Moment hierarchy for the spin-1/2 Heisenberg model on a partly bond-decorated prismatic pentagonal lattice, J = (0.8, 0.5, 1)

Spins 1/2 sit on the infinite prismatic pentagonal lattice with an extra site on each bond of one kind. Its 2D cell has five sites (A, B1, B2, C1, C2), and C2(1,0) is C2 shifted by (1,0) cells. Each cell's seven bonds form three symmetry classes:
class 1, J₁ = 0.8: B1–C1, B1–C2, B2–C1, B2–C2(1,0) (making chains)
class 2, J₂ = 0.5: A–B1, A–B2(0,−1) (original bonds, making three-site paths)
class 3, J₃ = 1: A–A(1,0) (original bonds, making chains)
H = Σ J Sᵢ·Sⱼ counts each bond once, with ħ = 1. Bound the ground-state energy per site, e.

Bounds and proved ranges are rounded outwards (lower ends down, upper ends up), and a tiny safety margin can shift even round values. Gaps and percentages come from the printed numbers.

Let c₁, c₂, c₃ be the means of ⟨S·S⟩ over each class. Then e = 0.64 c₁ + 0.2 c₂ + 0.2 c₃. Squares give a first bound. Their four-spin terms cancel by S×S = iS, and an unbonded pair is given its extreme S·S.
Let S be A's spin, and L₂ the sum over B1, B2(0,−1) and L₃ the sum over A(1,0), A(−1,0). For U = −2.19 S − 0.15 L₂ − 0.5 L₃ + iS×(0.3 L₂ + L₃) and V = 1.09 + S·(0.3 L₂ + L₃),
  0 ≤ U†·U + V² = 4.785175 + 2.445 S·L₂ + 6.75 S·L₃ + 0.09 L₂² + 0.6 L₂·L₃ + L₃².
On average S·L₂ = 2c₂, S·L₃ = 2c₃, L₂² ≤ 2, L₂·L₃ ≤ 1 and L₃² ≤ 2, so 4.89 c₂ + 13.5 c₃ ≥ −7.565175.
Let S be B1's spin, and L₁ the sum over C1, C2 and L₂ the spin of A. For U = −2.1 S − 0.5 L₁ − 0.17 L₂ + iS×(L₁ + 0.33 L₂) and V = 1.05 + S·(L₁ + 0.33 L₂),
  0 ≤ U†·U + V² = 4.41 + 6.4 S·L₁ + 2.5719 S·L₂ + L₁² + 0.665 L₁·L₂ + 0.110575 L₂².
On average S·L₁ = 2c₁, S·L₂ = c₂, L₁² ≤ 2, L₁·L₂ ≤ 0.5 and L₂² = 0.75, so 12.8 c₁ + 2.5719 c₂ ≥ −1092069/160000.
Multiplying by 0.01481 and 0.05 and adding gives e ≥ −0.45332 + R, with the remainder R = −0.00102 c₂ + 0.00007 c₃ (rounded away from zero). Since c₂ ≤ 1/4 and c₃ ≥ −3/4, R ≥ −0.00031. So e ≥ −0.4537.

Any state bounds e from above. These repeat a unit along the given cell vectors, perhaps with commuting or disjoint gates on top, so that interval arithmetic can evaluate them on the infinite lattice.
optimized unit | repeated by | e ≤
20 unentangled spins | (2,0) (0,2) | −0.2288
ten spins with 14 commuting gates exp(−iθSᶻSᶻ), one a bond, in local axes | (2,0) (1,−1) | −0.3484
one 14-site and one 6-site cluster | (3,1) (1,−1) | −0.3551
one 14-site and one 6-site cluster joined by three 4-site and one 3-site gate | (3,1) (1,−1) | −0.3718

The matrix ⟨P†Q⟩ over any list of operators is positive semidefinite in every state. A ground state averaged over symmetries keeps its energy, so entries can be equated under translations and 4 point operations, and many vanish or coincide by spin symmetries and time reversal. Optimizing over the remaining entries, or moments, is a semidefinite program, whose dual certificate is verified in interval arithmetic. Lists are centred on A, B1 and C1, with 1 included, and reach is the sum of an operator's sites' distances from the centre, in bonds. For example, with A, B1, A(1,0) as sites 0 to 2, the matrix's real part, summed over components, includes
P \ Q | S₀ | S₁ | S₂ | iS₀×S₁ | iS₀×S₂
S₀ | 3/4 | c₂ | c₃ | −c₂ | −c₃
S₁ | c₂ | 3/4 | ⟨S₁·S₂⟩ | c₂ | 0
S₂ | c₃ | ⟨S₁·S₂⟩ | 3/4 | 0 | c₃
iS₀×S₁ | −c₂ | c₂ | 0 | 3/8 − (1/2)c₂ | (1/2)⟨S₁·S₂⟩
iS₀×S₂ | −c₃ | 0 | c₃ | (1/2)⟨S₁·S₂⟩ | 3/8 − (1/2)c₃

rung | operators added (how many at each centre) | moments | e ≥ | relative gap to −0.3718 | uncertified c₁, c₂, c₃ | seconds
1 | Sᵢ to reach 1 (5+4+3) | 9 | −0.7801 | 110% | −0.75, −0.75, −0.75 | <0.1
2 | Sᵢ to reach 4 (55+39+31) | 147 | −0.6876 | 85% | −0.70, −0.51, −0.69 | <0.1
3 | Sᵢ·Sⱼ on bonds to reach 6 (36+23+16) | 250 | −0.5119 | 38% | −0.55, −0.24, −0.55 | 0.2
4 | Sᵢ×Sⱼ on bonds to reach 6 (36+23+16) | 454 | −0.4127 | 11% | −0.44, −0.23, −0.41 | 0.4
5 | rank-2 SᵢSⱼ on bonds to reach 6 (36+23+16) | 454 | −0.4127 | 11% | −0.44, −0.23, −0.41 | 0.3
6 | products of spins two steps apart to reach 2 (48+24+15) | 861 | −0.4074 | 9.6% | −0.44, −0.21, −0.41 | 0.8
7 | three-spin products to reach 3 (64+32+20) | 1318 | −0.4022 | 8.2% | −0.44, −0.18, −0.42 | 2
8 | Sᵢ to reach 5 (81+67+57); Sᵢ×Sⱼ on bonds to reach 10 (98+78+66); products of spins two steps apart to reach 5 (150+87+57); three-spin products to reach 5 (96+44+28) | 4434 | −0.3982 | 7.1% | −0.44, −0.18, −0.41 | 34
Rank 2 is the symmetric traceless part of the tensor product, and pairs two steps apart get all three products. Three-spin products live on connected triples, as Sᵢ(Sⱼ·Sₖ) and Sᵢ·(Sⱼ×Sₖ). The levels of a two-arm star require 2c₃ ≥ −1, but rungs 1, 2 and 3 have −1.50, −1.38 and −1.10. Rung 4 has −0.82.

Starting from rung 7's −0.4022, each group of operators is either dropped or extended by one shell, and the extensions' gains were used to choose rung 8:
operators | e ≥ if dropped | next reach (how many) | moments | e ≥ if extended
Sᵢ | −0.4123 | 5 (81+67+57) | 1735 | −0.4017
Sᵢ·Sⱼ on bonds | −0.4022 | 7 (58+41+32) | 1503 | −0.4021
Sᵢ×Sⱼ on bonds | −0.4112 | 7 (58+41+32) | 1687 | −0.4006
rank-2 SᵢSⱼ on bonds | −0.4022 | 7 (58+41+32) | 1872 | −0.4022
products of spins two steps apart | −0.4038 | 4 (126+69+45) | 2092 | −0.4013
three-spin products | −0.4074 | 5 (96+44+28) | 1882 | −0.4016
Dropping Sᵢ costs most, 0.0101 or 33% of that rung's gap. Of the extensions that were run, that of Sᵢ×Sⱼ on bonds gains most, 0.0016 or 5.3% of that rung's gap. Adding Sᵢ·Sⱼ on bonds gained 0.1757 at first, but none of that is lost by dropping them now.

Rung 8 raises the −0.4537 worked out above to −0.3982, with a separate certificate that isn't printed. So −0.3982 ≤ e ≤ −0.3718, which is 0.1430 to 0.1694 below the unentangled state's −0.2288. Diagonalizing 20 sites with periods (3,−1) (1,1) gives an uncertified −0.3920. Minimizing and maximizing a mean under rung 7 and e ≤ −0.3718 bounds it too.
symmetry-averaged mean | rung 8, uncertified | best trial state | proved range
c₁ | −0.437 | −0.428 | −0.451 to −0.366
c₂ | −0.177 | −0.081 | −0.385 to 0.038
c₃ | −0.415 | −0.408 | −0.458 to −0.197
S·S on A–C1 (2 steps) | 0.093 | not run | −0.094 to 0.202
S·S on A–B1(1,0) (2 steps) | 0.073 | not run | −0.131 to 0.206
S·S on A–B2 (3 steps) | −0.033 | not run | −0.187 to 0.128
S·S on A–C1(−1,0) (3 steps) | −0.021 | not run | not run
S·S on A–B2(1,0) (4 steps) | 0.002 | not run | not run

At other values of J₂, rung 7 and a state with commuting gates, its repeating unit and angles chosen afresh for each row, give these bounds, beside the rung's uncertified means:
J₂ | e ≥ | e ≤ | relative gap | c₁ | c₂ | c₃ | S·S on A–C1
−0.1 | −0.3813 | −0.3400 | 12% | −0.45 | 0.06 | −0.46 | −0.04
0.1 | −0.3814 | −0.3292 | 16% | −0.45 | −0.07 | −0.45 | 0.05
0.3 | −0.3897 | −0.3425 | 14% | −0.45 | −0.13 | −0.44 | 0.07
0.7 | −0.4191 | −0.3589 | 17% | −0.43 | −0.24 | −0.38 | 0.12
0.9 | −0.4406 | −0.3752 | 17% | −0.41 | −0.30 | −0.34 | 0.14
1.3 | −0.4949 | −0.4202 | 18% | −0.39 | −0.38 | −0.26 | 0.17